BHe⁶⁺ at a bond length of 0.25: a short moment bootstrap, with its complete proof

An electron moves around two fixed nuclei on the z axis: A, of charge 5, at z = −0.125, and B, of charge 2, at z = 0.125. The boron nucleus is A, not B. The electron's distances are a from A and b from B. E is the ground-state energy. In atomic units, without the constant Coulomb energy between A and B,
  H = −∇²/2 + V, with V = −5/a − 2/b.
A large variational calculation gives a computed E, which guides the searches but is not used in the proofs. The task is to bound E from both sides without a basis set, by a proof that can be checked by hand.

Use the prolate spheroidal coordinates λ = 4(a + b) and μ = 4(a − b), and let p = λ² − μ², so that λ ≥ 1, −1 ≤ μ ≤ 1 and V = 24μ/p − 56λ/p. The lowest state is unique and has no nodes, so it is a function of λ and μ. With Δ = ∇²,
  |∇λ|² = 64(λ² − 1)/p, |∇μ|² = 64(1 − μ²)/p, ∇λ·∇μ = 0, Δλ = 128λ/p, Δμ = −128μ/p.

Let ψ be the lowest state, ⟨X⟩ the mean of X with weight |ψ|², and g = ∇ ln ψ. For any function f, ⟨f(H − E)⟩ = 0, which after integrating by parts reads
  ⟨f|g|²/2 + f(V − E) − Δf/4⟩ = 0.
For any vector field Y, integrating by parts gives
  ⟨Y·g + div Y/2⟩ = 0,
where div(h∇v) = ∇h·∇v + hΔv. Here Y and ∇f must stay bounded near the charges, have no jumps, and grow at most like a power, so that no boundary term is left. The bootstrap keeps a few of these identities, forgets that they come from a wave function, and allows any probability distribution of the configuration and of g that satisfies them. The bound is the lowest energy of any allowed distribution. An identity that this distribution already satisfies can't improve it alone. One that it violates may not either, if other distributions tie with it. To prove a bound, add the identities with multipliers, so that f and Y become sums. Completing the square in g gives
  ⟨f(V − E) − Δf/4 + div Y/2 − |Y|²/(2f)⟩ ≤ 0, provided that f ≥ 0.
So if the function in these brackets is nowhere negative with E₀ in place of E, then (E − E₀)⟨f⟩ ≥ 0, and E ≥ E₀. “Proved” means that this was verified rigorously for all configurations by Bernstein subdivision. Proved bounds are rounded outwards, the window comes from the printed bounds, and its percentage is rounded up. Limits are for ε → 0⁺, and a vanishing probability can still add to a mean that is large there. The distributions are rounded, so they meet even the kept identities only to within about 3% of their terms.

Each round scans a list of 10 simple identities for single additions, taking each f with its matching Y. It also looks for groups, by adding all the identities up to some degree and, if they gain, dropping the least useful in turn. It sets aside additions that gain too little, are numerically doubtful, or would bring more than 6 new identities or 12 in all. Of the rest it keeps the one with the largest estimate of ln(old gap/new gap)/(n + 1), even if another has a better bound. Here n is the number of identities added, and the gap is to the computed E. Any other additions shown are picked afterwards, and only if their bounds are worse and don't nearly tie. The tests on the distributions also come afterwards, and play no part in the choice.

Start with (1) and (2):
  (1) f = 1: ⟨|g|²⟩/2 + 24⟨μ/p⟩ − 56⟨λ/p⟩ − E = 0.
  (2) Y = ∇λ: ⟨∇λ·g⟩ + 64⟨λ/p⟩ = 0.
With f = 1 and Y = 1.25∇λ, E ≥ −50 is proved.
The allowed distribution with the lowest energy is about this one (computed), which no wave function has:
  probability 1 at λ = 1/ε + 1, μ = 0 (far away, in the midplane), with g = −1.25∇λ
  probability 2.5ε at λ = 1, μ = ε − 1 (at A), with g = −1.25∇λ

Round 1. Some of the candidate identities, tested on this distribution with E = −50:
  (3) Y = μ∇λ: ⟨μ∇λ·g⟩ + 64⟨λμ/p⟩ = 0.
    Here the left side is 0 − 80.0 ≈ −80.0.
  (4) Y = ∇μ: ⟨∇μ·g⟩ − 64⟨μ/p⟩ = 0.
    Here the left side is 0 + 80.0 ≈ 80.0.
  (5) f = μ: ⟨μ|g|²⟩/2 + 32⟨μ/p⟩ − 56⟨λμ/p⟩ + 24⟨μ²/p⟩ − E⟨μ⟩ = 0.
    Here the left side is 0 − 40.0 + 70.0 + 30.0 + 0 ≈ 60.0.
Adding identities to those kept so far would give (computed):
  (3): no gain (meaning under about 1% of what is left to gain)
  (4): E ≥ −24
  (3) and (5): E ≥ −37
Keep (4). With f = 1 and Y = 0.875∇λ + 0.375∇μ, E ≥ −24.5 is proved.
The allowed distribution with the lowest energy is about this one (computed), which no wave function has:
  probability 1 at λ = 3, μ = 1 (on the axis, 0.25 from B), with g = −0.875∇λ − 0.375∇μ
  probability 0.62ε at λ = 1, μ = ε − 1 (at A), with g = −0.875∇λ − 0.375∇μ
  probability 0.37ε at λ = 1 + ε, μ = 1 (at B), with g = −0.875∇λ − 0.375∇μ

Round 2. Some of the candidate identities, tested on this distribution with E = −24.5:
  (6) f = λμ: ⟨λμ|g|²⟩/2 + 24⟨λμ²/p⟩ − 56⟨λ²μ/p⟩ − E⟨λμ⟩ = 0.
    Here the left side is 73.5 + 20.9 − 56.0 + 73.5 ≈ 111.9.
  (7) Y = λμ∇λ: ⟨λμ∇λ·g⟩ + 96⟨λ²μ/p⟩ − 32⟨μ/p⟩ = 0.
    Here the left side is −168 + 96 + 0 ≈ −72.
  (8) f = μ²: ⟨μ²|g|²⟩/2 − 32⟨1/p⟩ + 96⟨μ²/p⟩ − 56⟨λμ²/p⟩ + 24⟨μ³/p⟩ − E⟨μ²⟩ = 0.
    Here the left side is 24.5 − 19.8 + 59.5 − 48.7 + 0 + 24.5 ≈ 40.0.
  (9) Y = μ²∇λ: ⟨μ²∇λ·g⟩ + 64⟨λμ²/p⟩ = 0.
    Here the left side is −56.0 + 55.7 ≈ −0.3.
  (10) Y = λ∇μ: ⟨λ∇μ·g⟩ − 64⟨λμ/p⟩ = 0.
    Here the left side is 0 − 16.0 ≈ −16.0.
  (5) as above.
    Here the left side is 24.5 + 0 − 14.0 + 14.9 + 24.5 ≈ 49.9.
  (3) as above.
    Here the left side is −56.0 + 16.0 ≈ −40.0.
Adding identities to those kept so far would give (computed):
  (6) and (7): no gain
  (8) and (9): E ≥ −20.5
  (10): no gain
  (3) and (5): E ≥ −21.2
Keep (8) and (9). Leaving one of them out would give, for example (computed):
  (8) alone: E ≥ −22.7
  (9) alone: no gain
With none left out, the optimum is near f = 1 + 0.17μ² and Y = (0.761 + 0.13μ²)∇λ + 0.428∇μ.
The search goes on, and adds identities in one more round. A short proof is then sought for each round in turn, from the last back, and this is the latest round that gives one. The best bound proved along the way, by Bernstein subdivision, is E ≥ −20.2, with f = 1 + 0.14μ + 0.114μ² and Y = (0.75 + 0.1μ + 0.08μ²)∇λ + 0.466∇μ.

No short proof is found for E₀ = −20.6, so settle for E₀ = −20.8. Try larger and larger scales for the multipliers, rounding them to whole numbers one at a time and optimizing the rest again. The shortest proof found has f = 30 + 5μ² and Y = (23 + 4μ²)∇λ + 13∇μ. Then
  Δf = 640(1 − 3μ²)/p
  div Y = 128(23λ − 13μ + 4λμ²)/p
  |Y|² = 64(23 + 4μ²)²(λ² − 1)/p + 10816(1 − μ²)/p
  U = f(V − E₀) − Δf/4 + div Y/2 = −8(20 + 26λ + 14μ − 78p − 60μ² + 3λμ² − 15μ³ − 13μ²p)/p
No term of f is negative, so it remains to show that 2fU ≥ |Y|². Multiply by D = λ² − μ², which is positive:
  2DU = −320 − 416λ − 224μ + 1248λ² − 288μ² − 48λμ² + 240μ³ + 208λ²μ² − 208μ⁴
  D|Y|² = −23040 + 33856λ² − 22592μ² + 11776λ²μ² − 1024μ⁴ + 1024λ²μ⁴
  N = D(2fU − |Y|²) = 13440 − 12480λ − 6720μ + 3584λ² + 12352μ² − 3520λμ² + 6080μ³ + 704λ²μ² − 6656μ⁴ − 240λμ⁴ + 1200μ⁵ + 16λ²μ⁴ − 1040μ⁶
N/(Df²) is lowest near λ = 2, μ = 0.35, so try simple squares, including some that are small there, along with factors that can't be negative in any configuration, and choose among them by linear programming:
  N = 2688(2 − λ)² + 4μ²(44 + 3μ²)(5 − 2λ)² + 520(1 − 3μ)²(1 − μ²) + 16(1 − μ²)(2λ² + 2λ²μ² + 65μ⁴) + 560μ²(1 + μ) + 864(λ − 1)² + 1200(1 − μ)³(1 − μ²) + 104 + 832μ² + 284μ⁴
In the final forms, every term is a product of squares and of factors that are nonnegative in the allowed ranges, so N ≥ 0 everywhere, and E ≥ −20.8.

For an upper bound, try ψ = P exp(−S), with S = αλ and P a polynomial. With the parameters optimized (computed), a constant polynomial gives −18.49.
For one more term in it, 10 candidates are tried. The best, and a few of those that do clearly worse, would give:
  λ²μ²: −18.51
  μ: −19.54
  λ: −18.50
  λμ²: −18.53
  λ²: −18.50
Keep μ.
The other nine are tried for the next term, and are listed in the same way:
  λ: −19.54
  λμ: −19.54
  μ²: −19.67
Keep μ².

Take S = 3λ/4 and P = 7 − 3μ + μ². By the variational principle E ≤ ⟨WP² + |∇P|²/2⟩/⟨P²⟩, where ⟨X⟩ is now the mean of X with weight exp(−2S). Here
  W = V + ΔS/2 − |∇S|²/2 = 2(9 − 4λ + 12μ − 9λ²)/p
  P² = 49 − 42μ + 23μ² − 6μ³ + μ⁴
  |∇P|²/2 = 32(9 − 12μ − 5μ² + 12μ³ − 4μ⁴)/p
The volume element is proportional to λ² − μ², with μ from −1 to 1 and λ from 1 to ∞. Every integrand is then a polynomial times exp(−kλ), and the integrals Aₙ of λⁿ exp(−kλ) obey Aₙ = A₀ + nAₙ₋₁/k.
With the exact means, ⟨P²⟩ ≈ 56.133 and ⟨WP² + |∇P|²/2⟩ ≈ −1103.8, which proves E ≤ −19.66.

Together, −20.8 ≤ E ≤ −19.66, a window of 1.14. The continuum starts at 0, so the state is bound, and the window is at most 5.8% of its binding energy.